Density-matrix bounds for bromoallene (H₂CCCHBr) as it twists about C1–C3, (6e, 6o)

The model geometry is Cs, with these bond lengths in Å: C1–C2 1.31; C2–C3 1.31; C3–Br 1.89; C1–H1, C1–H2 1.09; C3–H3 1.09. Angles: C1–C2–C3 180°, Br–C3–C2 123°, H1–C1–C2 121°, H3–C3–C2 123°. Dihedrals: H1–C1–C3–Br −90°, H3–C3–C1–H1 90°. From there the two halves turn rigidly about C1–C3, until the dihedral H1–C1–C3–Br is θ = 0°, 20°, 40°, 55°, 70°, 80° and 90°. At each point H is the Coulomb Hamiltonian of 6 electrons in the 6 natural orbitals of a singlet CASSCF/def2-SVP solution, with 25 inner orbitals kept full. This finite model is defined by its integrals in double precision, and its lower bounds say nothing about the continuum.

Orbitals at 90° (main atomic weights):
1: σ(C1–C2); C1 2p 39%, C2 2p 27%, C2 2s 22%
2: π(C1–C2); C1 2p 51%, C2 2p 47%
3: π(C2–C3); C3 2p 52%, C2 2p 45%
4: π*(C2–C3); C2 2p 51%, C3 2p 44%
5: π*(C1–C2); C1 2p 49%, C2 2p 48%
6: σ*(C1–C2); C2 2s 35%, C1 2p 26%, C1 2s 23%

E(θ) is H's lowest singlet eigenvalue, in millihartree (mEh) from −2687.288 hartree. The correlation energy will mean its depth below Φ, the closed-shell determinant of these orbitals with most weight in that state (or the lowest, where none has any). How do the lower bounds hold up along this path, and do MP2 or coupled cluster fall below them?

Energy bounds are rounded outwards (lower ones down, upper ones up), and MP2, CCSD and CCSD(T) energies towards E. The bounds' gaps, and the percentages that follow, come from the printed numbers.

⟨H⟩ is linear in the one- and two-electron density matrices (the moments), so its minimum under conditions that every state obeys is a lower bound, here certified in interval arithmetic. The minimizing moments are called the optimum. With annihilators a, occupations n = a†a and their total N, ⟨B†B⟩ ≥ 0 for any linear combination B of monomials aa (D), a†a† (Q) or a†a (G). For aaa (T1) or a†aa (T2), the three-electron terms cancel in ⟨B†B + BB†⟩ ≥ 0. The moments are spin-invariant, and obey the sum rules ⟨X(N − 6)⟩ = ⟨XS_z⟩ = 0 for X = 1 or a†a.

Full CI gives the trial state Ψ, which is numerically exact, so the gaps below are the lower bounds' own slack.
θ | natural occupations | weight of Φ | correlation energy | E ≤
0° | 1.98 1.91 1.00 1.00 0.09 0.02 | < 0.01 | 162 | 5.611
20° | 1.98 1.92 1.81 0.19 0.08 0.02 | 0.86 | 94.1 | −19.857
40° | 1.98 1.93 1.89 0.11 0.07 0.02 | 0.90 | 88.0 | −50.141
55° | 1.98 1.93 1.91 0.09 0.07 0.02 | 0.91 | 85.8 | −67.093
70° | 1.98 1.93 1.92 0.08 0.07 0.02 | 0.92 | 84.5 | −78.269
80° | 1.98 1.93 1.92 0.08 0.07 0.02 | 0.92 | 84.0 | −82.368
90° | 1.98 1.93 1.92 0.08 0.07 0.02 | 0.92 | 83.9 | −83.738
At 0°, Φ's low weight depends on the choice of orbitals: Ψ's leading configuration has two open shells, and mixing those gives a closed-shell determinant with at least half that configuration's weight.
At 0°, Φ is a poor reference. It may lie well above the Hartree–Fock determinant, which would make the relative gaps there look smaller.

Lower bounds, with each gap as a share of the correlation energy:
θ | DQ | DQG | DQG+T1 | DQG+T1+T2
0° | −122.8 (79%) | −3.63 (5.7%) | 4.478 (0.70%) | 5.487 (0.077%)
20° | −173.1 (163%) | −27.68 (8.3%) | −21.279 (1.5%) | −20.018 (0.17%)
40° | −213.2 (185%) | −56.72 (7.5%) | −51.354 (1.4%) | −50.282 (0.16%)
55° | −233.4 (194%) | −73.16 (7.1%) | −68.231 (1.3%) | −67.229 (0.16%)
70° | −246.2 (199%) | −84.05 (6.8%) | −79.383 (1.3%) | −78.404 (0.16%)
80° | −250.8 (201%) | −88.05 (6.8%) | −83.475 (1.3%) | −82.503 (0.16%)
90° | −252.4 (201%) | −89.39 (6.7%) | −84.843 (1.3%) | −83.873 (0.16%)
mean seconds | 0.09 | 0.2 | 0.4 | 1.9

Next is the DQG optimum, uncertified. An eigenvalue is the least value of a condition's mean square over B with coefficients of norm 1 (– if above −10⁻⁵).
θ | DQG gap | largest difference from Ψ's occupations | T1 eigenvalue | T2 eigenvalue | gap closed by T1
0° | 9.241 | 0.0045 | −0.0069 | −0.0099 | 88%
20° | 7.823 | 0.020 | −0.0078 | −0.011 | 82%
40° | 6.579 | 0.015 | −0.0071 | −0.011 | 82%
55° | 6.067 | 0.011 | −0.0068 | −0.010 | 81%
70° | 5.781 | 0.0080 | −0.0066 | −0.010 | 81%
80° | 5.682 | 0.0067 | −0.0065 | −0.0098 | 81%
90° | 5.652 | 0.0066 | −0.0064 | −0.0097 | 80%

At 0°, where the DQG gap is largest in mEh, Ψ has the leading weights |221100⟩ 0.919, |211110⟩ 0.050, |201120⟩ 0.014 (digits are occupations of that point's natural orbitals, in order). The DQG optimum violates T2, for example on orbitals 1 [σ(C1–C2)], 2 [π(C–C)], 5 [π*(C–C)] and 6 [σ*(C1–C2)]. Take B₁ = a†₅↓a₆↑a₂↑ and B₂ = a†₆↓a₆↑a₁↑ (braces are anticommutators).
rounded mean of | Ψ | DQG
{B₁†, B₁} = n₂↑(1−n₅↓)n₆↑ + (1−n₂↑)n₅↓(1−n₆↑) = n₅↓ − n₂↑n₅↓ + n₂↑n₆↑ − n₅↓n₆↑ | 0.0366 | 0.0341
{B₂†, B₂} = n₁↑n₆↑(1−n₆↓) + (1−n₁↑)(1−n₆↑)n₆↓ | 0.0043 | 0.0004
{B₁†, B₂} = −[n₆↑ + (1−n₆↑)]a†₂↑a†₆↓a₅↓a₁↑ = −a†₂↑a†₆↓a₅↓a₁↑ | −0.0092 | −0.0103
In the last column the cross term's size exceeds the Cauchy–Schwarz limit √(0.0341×0.0004) = 0.0037. For B = B₁ + 3B₂, ⟨B†B + BB†⟩ = 0.0341 + 9×0.0004 − 6×0.0103 = −0.0241, against 0.0201 in Ψ. Alone, this 2×2 block gives E ≥ −2.77, closing 9.3% of the gap.

That optimum also violates T1, for example on orbitals 1 [σ(C1–C2)], 3 [on C2] and 6 [σ*(C1–C2)]. Take B₁ = a₆↓a₆↑a₃↑ and B₂ = a₆↑a₃↓a₁↑.
rounded mean of | Ψ | DQG
{B₁†, B₁} = n₃↑n₆↑n₆↓ + (1−n₃↑)(1−n₆↑)(1−n₆↓) = 1 − n₃↑ − n₆↑ − n₆↓ + n₃↑n₆↑ + n₃↑n₆↓ + n₆↑n₆↓ | 0.4945 | 0.4955
{B₂†, B₂} = n₁↑n₃↓n₆↑ + (1−n₁↑)(1−n₃↓)(1−n₆↑) | 0.0039 | −0.0004
{B₁†, B₂} = −[n₆↑ + (1−n₆↑)]a†₃↑a†₆↓a₃↓a₁↑ = −a†₃↑a†₆↓a₃↓a₁↑ | −0.0305 | −0.0317
The last column's −0.0004 for B₂ is already impossible, and the cross term makes it worse. For B = B₁ + 10B₂, ⟨B†B + BB†⟩ = 0.4955 − 100×0.0004 − 20×0.0317 = −0.1785, against 0.2745 in Ψ. Alone, this 2×2 block gives E ≥ −2.78, closing 9.2% of the gap.

At 90°, Ψ has the leading weights |222000⟩ 0.920, |220200⟩ 0.035, |202020⟩ 0.028. The DQG optimum violates T2, for example on orbitals 2 [π(C1–C2)], 3 [π(C2–C3)], 4 [π*(C2–C3)] and 5 [π*(C1–C2)]. Take B₁ = a†₄↓a₅↑a₃↑ and B₂ = a†₄↓a₄↑a₂↑.
rounded mean of | Ψ | DQG
{B₁†, B₁} = n₃↑(1−n₄↓)n₅↑ + (1−n₃↑)n₄↓(1−n₅↑) = n₄↓ − n₃↑n₄↓ + n₃↑n₅↑ − n₄↓n₅↑ | 0.0684 | 0.0674
{B₂†, B₂} = n₂↑n₄↑(1−n₄↓) + (1−n₂↑)(1−n₄↑)n₄↓ | 0.0016 | −0.0007
{B₁†, B₂} = [(1−n₄↓) + n₄↓]a†₃↑a†₅↑a₄↑a₂↑ = a†₃↑a†₅↑a₄↑a₂↑ | 0.0085 | 0.0132
The last column's −0.0007 for B₂ is already impossible, and the cross term makes it worse. For B = B₁ − 4B₂, ⟨B†B + BB†⟩ = 0.0674 − 16×0.0007 − 8×0.0132 = −0.0494, against 0.0260 in Ψ. Alone, this 2×2 block gives E ≥ −88.98, closing 7.3% of the gap.

That optimum also violates T1, for example on orbitals 2 [π(C1–C2)], 3 [π(C2–C3)], 4 [π*(C2–C3)] and 5 [π*(C1–C2)]. Take B₁ = a₄↓a₄↑a₂↑ and B₂ = a₅↑a₄↓a₃↑.
rounded mean of | Ψ | DQG
{B₁†, B₁} = n₂↑n₄↑n₄↓ + (1−n₂↑)(1−n₄↑)(1−n₄↓) = 1 − n₂↑ − n₄↑ − n₄↓ + n₂↑n₄↑ + n₂↑n₄↓ + n₄↑n₄↓ | 0.0685 | 0.0714
{B₂†, B₂} = n₃↑n₄↓n₅↑ + (1−n₃↑)(1−n₄↓)(1−n₅↑) | 0.0012 | −0.0005
{B₁†, B₂} = −[n₄↓ + (1−n₄↓)]a†₂↑a†₄↑a₅↑a₃↑ = −a†₂↑a†₄↑a₅↑a₃↑ | −0.0085 | −0.0132
The last column's −0.0005 for B₂ is already impossible, and the cross term makes it worse. For B = B₁ + 4B₂, ⟨B†B + BB†⟩ = 0.0714 − 16×0.0005 − 8×0.0132 = −0.0422, against 0.0197 in Ψ. Alone, this 2×2 block gives E ≥ −89.09, closing 5.3% of the gap.

MP2, CCSD (iterated from the CISD amplitudes) and CCSD(T) are floating-point values for the same H, on the restricted Hartree–Fock solution that Φ relaxes to. A – means that the method was not run, the reference being too poor, or did not converge. A ? means that the printed bounds do not decide. Unmarked values lie above E.
θ | HOMO–LUMO gap (hartree) | MP2 | CCSD | CCSD(T)
0° | – | – | – | –
20° | 0.43 | 16.9 | −19.681 | −19.882 ?
40° | 0.52 | −19.7 | −49.979 | −50.051
55° | 0.57 | −38.7 | −66.943 | −66.989
70° | 0.61 | −51.0 | −78.125 | −78.161
80° | 0.63 | −55.5 | −82.225 | −82.258
90° | 0.65 | −57.0 | −83.596 | −83.628
None of the values shown falls below a lower bound.

One point's lower bound and another's upper bound enclose E(0°) − E(90°), which the trial energies put at 89.349.
conditions | at least | at most | width over that
DQG | −3.63 − (−83.738) = 80.108 | 5.611 − (−89.39) = 95.001 | 17%
DQG+T1 | 4.478 − (−83.738) = 88.216 | 5.611 − (−84.843) = 90.454 | 2.5%
DQG+T1+T2 | 5.487 − (−83.738) = 89.225 | 5.611 − (−83.873) = 89.484 | 0.29%
DQG+T1 proves that 90° is the lowest of these points in this orbital space, whereas DQG cannot rule out 70° or 80°.